Relaxation rate of a facilitated spin chain with a softened constraint

In equilibrium the sites of an infinite chain independently hold 0 or 1, with probabilities 1/3 and 2/3. Site i is redrawn at rate 1 if at least one of the sets {i + 3} and {i + 1, i + 2} holds only 1's, and at rate 1/10 otherwise. Bound the generator's gap Δ.

All bounds are rounded outwards (lower ones down, upper ones up). The percentage width comes from the printed bounds, as does the percentage after “at least”, which is rounded down.

Minus the generator is H = Σhᵢ, where hᵢ = g(1 − average over site i), and the rate g depends on the context, which is written with a dot for that site. Comparison with independent sites gives Δ ≥ 1/10.

On 2 free sites (in parentheses) between fixed ones, the nonzero blocks of H are
(00,01,10,11)000: [[4,−2,−2,0], [−1,3,0,−2], [−1,0,3,−2], [0,−1,−1,2]]/30, eigenvalues 0, 1/10 (×2), 1/5
(00,01,10,11)001 (and 1 more with this spectrum): [[22,−20,−2,0], [−10,12,0,−2], [−1,0,21,−20], [0,−1,−10,11]]/30, eigenvalues 0, 1/10, 1, 11/10
(00,01,10,11)011 (and 2 more with this spectrum): [[4,−2,−2,0], [−1,3,0,−2], [−1,0,3,−2], [0,−1,−1,2]]/3, eigenvalues 0, 1 (×2), 2
(00,01,10,11)100: [[4,−2,−2,0], [−1,21,0,−20], [−1,0,3,−2], [0,−10,−1,11]]/30, characteristic polynomial x(10x − 1)(100x² − 120x + 17), eigenvalues 0, 1/10, (6 − √19)/10, (6 + √19)/10
(00,01,10,11)101: [[22,−20,−2,0], [−10,30,0,−20], [−1,0,21,−20], [0,−10,−10,20]]/30, eigenvalues 0, 1/2, 1, 8/5

On 3 free sites, the slowest blocks of H are
(000,001,010,011,100,101,110,111)000: [[6,−2,−2,0,−2,0,0,0], [−1,5,0,−2,0,−2,0,0], [−1,0,5,−2,0,0,−2,0], [0,−1,−1,22,0,0,0,−20], [−1,0,0,0,5,−2,−2,0], [0,−1,0,0,−1,4,0,−2], [0,0,−1,0,−1,0,4,−2], [0,0,0,−10,0,−1,−1,12]]/30, characteristic polynomial x(10x − 1)²(5x − 1)²(250x³ − 375x² + 125x − 11), eigenvalues 0, 1/10 (×2), 0.145, 1/5 (×2), 0.283, …
(000,001,010,011,100,101,110,111)001 (and 1 more with this spectrum): [[24,−20,−2,0,−2,0,0,0], [−10,14,0,−2,0,−2,0,0], [−1,0,23,−20,0,0,−2,0], [0,−1,−10,31,0,0,0,−20], [−1,0,0,0,23,−20,−2,0], [0,−1,0,0,−10,13,0,−2], [0,0,−1,0,−1,0,22,−20], [0,0,0,−10,0,−1,−10,21]]/30, characteristic polynomial x(10x − 1)(x − 1)(10x − 11)(5000x⁴ − 17500x³ + 19750x² − 7875x + 827), eigenvalues 0, 1/10, 0.161, 0.538, 1, …

A short certificate, checked exactly, is M = 0.12{h₁,h₂} + 0.08{h₂,h₃} + 0.8{h₃,h₄} + 0.37{h₁,h₃} + 0.63{h₂,h₄} + {h₁,h₄} + ΣᵢΣ_P aᵢ(P) g(P) Pᵢ ≥ 0, where h = Σg(P) P, with one projector P for each context:
context | g | a₁, a₂, a₃, a₄ | g − Σa
·000 | 1/10 | −0.15, 0, −0.02, 0.02 | 0.25
·001 | 1 | 0.4, −0.05, 0.03, 0.37 | 0.25
·010 | 1/10 | −0.1, 0, −0.06, 0.01 | 0.25
·011 | 1 | 0.8, −0.07, −0.35, 0.37 | 0.25
·100 | 1/10 | −0.15, −0.05, 0.02, 0.03 | 0.25
·101 | 1 | 0.43, −0.05, 0, 0.37 | 0.25
·110 | 1 | 0.13, 0.24, 0.35, 0.03 | 0.25
·111 | 1 | 0.3, 0.17, 0.26, 0.02 | 0.25
The anticommutators have total weight 1 at each distance up to 3, as in H², and farther terms commute and have products ≥ 0. So the translates of M add up to at most H² − 0.25H, and Δ ≥ 0.25.

Upper bounds. A test function Σₓe^(ikx)uₓ gives Δ ≤ f/S, its Dirichlet form over its variance, per site. Below, [w] is 1 where the string w occurs and 0 elsewhere. For u = [0] at k = 0, f sums probability × rate × |change|² over one direction of each move that contributes: (1→0)000 2/81 × 1/30 × 1; (1→0)001 4/81 × 1/3 × 1; (1→0)010 4/81 × 1/30 × 1; (1→0)011 8/81 × 1/3 × 1; (1→0)100 4/81 × 1/30 × 1; (1→0)101 8/81 × 1/3 × 1; (1→0)11 8/27 × 1/3 × 1. S is the Fourier sum of the covariances at all distances, and both come from unrounded values. The best few distinct bounds from each length of string, with k the best multiple of π/2 or π/3 for each u:
u | mean | covariance at distance 0, 1, … | k | S | f | Δ ≤
[0] | 1/3 | 2/9 | 0 | 2/9 | 5/27 | 5/6
[10] | 2/9 | 14/81, −4/81 | π | 22/81 | 11/45 | 9/10
[11] | 4/9 | 20/81, 8/81 | 0 | 4/9 | 176/405 | 44/45
[010] | 2/27 | 50/729, −4/729, 8/729 | π | 74/729 | 79/729 | 79/74
[101] | 4/27 | 92/729, −16/729, 8/729 | π | 140/729 | 656/3645 | 164/175
[1010] | 4/81 | 308/6561, −16/6561, 56/6561, −16/6561 | π | 484/6561 | 2464/32805 | 56/55
[00100] | 2/243 | 482/59049, −4/59049, −4/59049, 32/59049, … | 2π/3 | 182/19683 | 3419/295245 | 263/210
[000000] | 1/729 | 0.00137, 0.000455, 80/531441, 26/531441, … | 0 | 0.00272 | 0.00358 | 1.32
Optimizing u on 2, 3, 7, 9 sites (2, 4, 64, 256 parameters, 0.7 s) gives Δ ≤ 0.822, 0.812, 0.593, 0.586.

Lower bounds. Let εₘ be the least nonzero level of m consecutive terms with the worst fixed boundary. Terms more than 3 apart commute, so their products are ≥ 0, and ‖h‖ ≤ 1. Squaring the block and adding its translates, as Knabe did, then gives Δ ≥ (mεₘ − 3²)/(m − 3), which no length below makes positive. More flexibly, a semidefinite program makes Σᵢⱼhᵢhⱼ/(m − |i − j|) − γΣhᵢ/m + Y⊗1 − 1⊗Y ≥ 0 on the block, where Y acts on the excited states of m − 1 terms, within each class of strings that they connect. Over all translates Y cancels and only distant products are missing, so H² ≥ γH and Δ ≥ γ.
m | largest matrix | εₘ ≥ | that boundary | unknowns in Y | γ | seconds
4 | 16 | 1/10 | …000 | 224 | 0.293 | 0.1
5 | 32 | 1/10 | …000 | 960 | 0.342 | 0.8
6 | 64 | 1/10 | …000 | 3968 | 0.407 | 15
7 | 128 | 0.099999 | …000 | – | not run | 0.08
8 | 256 | 0.099999 | …000 | – | not run | 0.4

What mattered at m = 5. Each version of that inequality is limited by a worst block state (uncertified), whose products at distance 0, 1, … add up to about the best γ, in units of its energy. With Y = 0 it has ≈0, 60, 2, 6, 32% of its energy on successive terms, whereas Y forces equal shares.
version | % of its energy in the leading contexts | products by distance | γ
Y = 0 | ·001: 49, ·101: 21, ·000: 9, ·100: 8, the rest: 13 | 0.8199, 0.0547, 0.0208, −0.8023, ≈0 | 0.0929
no products beyond distance 3 | ·000: 31, ·100: 30, ·010: 28, ·110: 4, the rest: 7 | 0.204, 0.023, 0.029, 0.042 | 0.298
full | ·100: 33, ·000: 31, ·010: 23, ·110: 6, the rest: 7 | 0.220, 0.005, 0.032, 0.048, 0.037 | 0.342

So 0.407 ≤ Δ ≤ 0.586, a width of 31% of the upper bound. The level ε₈ ≤ 0.100001, with ≈0, ≈0, ≈0, ≈0, ≈0, ≈0, 40, 60% of its energy on successive terms (averaged over its degenerate states), lies at least 75% below Δ: the ends put it inside the bulk gap.